Cluster expansion of a lattice gas on the honeycomb lattice: how to share the energy among clusters

The infinite honeycomb lattice consists of the integer points (x, y) with x − y not divisible by 3, with metric R² = x² + xy + y². Each site has an occupation n = 0 or 1, and H = Σ V nᵢnⱼ + Σ W nᵢnⱼnₖ − Σ μ nᵢ, counting each pair once, with couplings labelled by symmetry class. W acts on every image of the triangle (1,0), (2,0), (0,1) (3 per site).

class | R² | example | pairs per site
1 | 1 | (1,0) to (0,1) | 3/2
3 | 4 | (−1,0) to (1,0) | 3/2

Bound the ground-state energy per site, E₀, for (V₁, V₃, W, μ) = (8, −4, −1, 4), (4, −1, 1, 10) and (4, −1, 1, 16).

Lower bounds given as decimals are rounded down. Gaps come from the printed bounds.

With spatial averages θ = ⟨n⟩, P = ⟨nᵢnⱼ⟩ and T = ⟨nᵢnⱼnₖ⟩, the energy per site is E = (3/2)V₁P₁ + (3/2)V₃P₃ + 3WT − μθ. If a cluster's energy ε averages to E over its symmetry images, then E₀ ≥ min ε. Equal shares divide each coefficient by the number of such terms in the cluster. Optimized shares, from a linear program, move weight between terms that are congruent under the lattice's symmetries. Consistent marginals also allow differences of congruent products that are not in H, which average to zero too. Every bound is checked exactly on all states. The clusters need not be nested, and a site's letter also stands for its value.

sites | cluster | terms in θ, P₁, P₃, T | states up to symmetry
6 | a (1,0), b (2,0), c (0,1), d (2,1), e (0,2), f (1,2) | 6, 6, 3, 6 | 13
8 | a (1,0), b (2,0), c (−1,1), d (0,1), e (2,1), f (3,1), g (0,2), k (1,2) | 8, 8, 3, 10 | 88
10 | a (0,−1), b (1,−1), c (−1,0), d (1,0), e (2,0), f (−1,1), g (0,1), k (2,1), l (0,2), m (1,2) | 10, 11, 6, 14 | 288
12 | a (0,−2), b (2,−2), c (0,−1), d (1,−1), e (−2,0), f (−1,0), g (1,0), k (2,0), l (−1,1), m (0,1), o (−2,2), p (0,2) | 12, 12, 9, 18 | 430

The 6-site cluster can be checked by hand. The table below lists its states up to symmetry, with their sums of the terms in θ, P₁, P₃, T, and their energies.
For (8, −4, −1, 4), equal shares for (θ, P₁, P₃, T) are (−2/3, 2, −2, −1/2), which gives ε₁ ≥ −10/3.
For (4, −1, 1, 10), equal shares are (−5/3, 1, −1/2, 1/2), which gives ε₂ ≥ −17/3.
For (4, −1, 1, 16), equal shares are (−8/3, 1, −1/2, 1/2), which gives ε₃ ≥ −29/3.

abcdef | sums of its terms | 6ε₁ | 6ε₂ | 6ε₃
000000 | 0, 0, 0, 0 | 0 | 0 | 0
000001 | 1, 0, 0, 0 | −4 | −10 | −16
000011 | 2, 1, 0, 0 | 4 | −14 | −26
000110 | 2, 0, 0, 0 | −8 | −20 | −32
000111 | 3, 2, 0, 1 | 9 | −15 | −33
001100 | 2, 0, 1, 0 | −20 | −23 | −35
001101 | 3, 1, 1, 0 | −12 | −27 | −45
001111 | 4, 3, 1, 2 | 2 | −19 | −43
011001 | 3, 0, 0, 0 | −12 | −30 | −48
011011 | 4, 2, 1, 1 | −7 | −28 | −52
011110 | 4, 2, 2, 0 | −16 | −34 | −58
011111 | 5, 4, 2, 3 | −5 | −23 | −53
111111 | 6, 6, 3, 6 | −6 | −15 | −51

For (8, −4, −1, 4), take particles only where x + y ≡ 0 mod 2 (4-site cell). Its moments (θ, P₁, P₃, T) are (1/2, 1/6, 1/2, 0), so E₀ ≤ −3. The table gives a lowest state of each cluster under equal shares, and its lower bounds. Gaps, in brackets, are relative to the ordering energy (a uniformly random configuration’s energy minus this one’s), −7/8 + 3 = 17/8. An entry “same” repeats the bound to its left.

sites | lowest state | equal | optimized | marginals
6 | 001100 | −10/3 (16%) | same | same
8 | 01100110 | −4 (47%) | −10/3 (16%) | −3
10 | 0100110010 | −18/5 (28%) | −10/3 (16%) | −3
12 | 110010010011 | −6 (141%) | −3 | same

So E₀ = −3. On 8 sites equal shares pick 01100110, which, averaged over the cluster's symmetries, gives ⟨c⟩ = 1 but ⟨a⟩ = 1/2, although these are congruent. On 8 sites optimized shares still allow 00011000 (1/3), 01000010 (1/3) and 01100110 (1/3), which give ⟨ag⟩ = 0 but ⟨ac⟩ = 1/6.

For (4, −1, 1, 10), take vacancies only at (0,−4), (0,−1), (−4,0), (4,0), (8,0), (0,1), (2,1), (5,1), (1,3), (1,5), (0,7), (1,8), with periods (3,3), (−6,9) (30-site cell). Its moments are (3/5, 1/5, 16/45, 1/45), so E₀ ≤ −79/15. Gaps, in brackets, are relative to the ordering energy, −7/2 + 79/15 = 53/30. Consistent marginals gain nothing over optimized shares on these clusters.

sites | lowest state | equal | optimized
6 | 011110 | −17/3 (23%) | same
8 | 11100111 | −7 (98%) | −27/5 (7.5%)
10 | 0111110011 | −863/154 (19%) | −27/5 (7.5%)
12 | 110111010111 | −7 (98%) | −27/5 (7.5%)

So −27/5 ≤ E₀ ≤ −79/15. On 8 sites equal shares pick 11100111, which gives ⟨d⟩ = 0 but ⟨a⟩ = 1.

For (4, −1, 1, 16), take vacancies only at (0,1), (2,1), with periods (2,2), (−2,4) (8-site 2×2 cell). Its moments are (3/4, 1/2, 3/4, 1/4), so E₀ ≤ −75/8. Gaps, in brackets, are relative to the ordering energy, −13/2 + 75/8 = 23/8. Consistent marginals gain nothing over optimized shares on these clusters.

sites | lowest state | equal | optimized
6 | 011110 | −29/3 (10%) | same
8 | 11100111 | −23/2 (74%) | −75/8
10 | 0111110011 | −9.804 (15%) | −75/8
12 | 110111010111 | −23/2 (74%) | −75/8

So E₀ = −75/8.

The linear programs for the two largest clusters took 0.1 s on 10 sites and 0.2 s on 12 sites.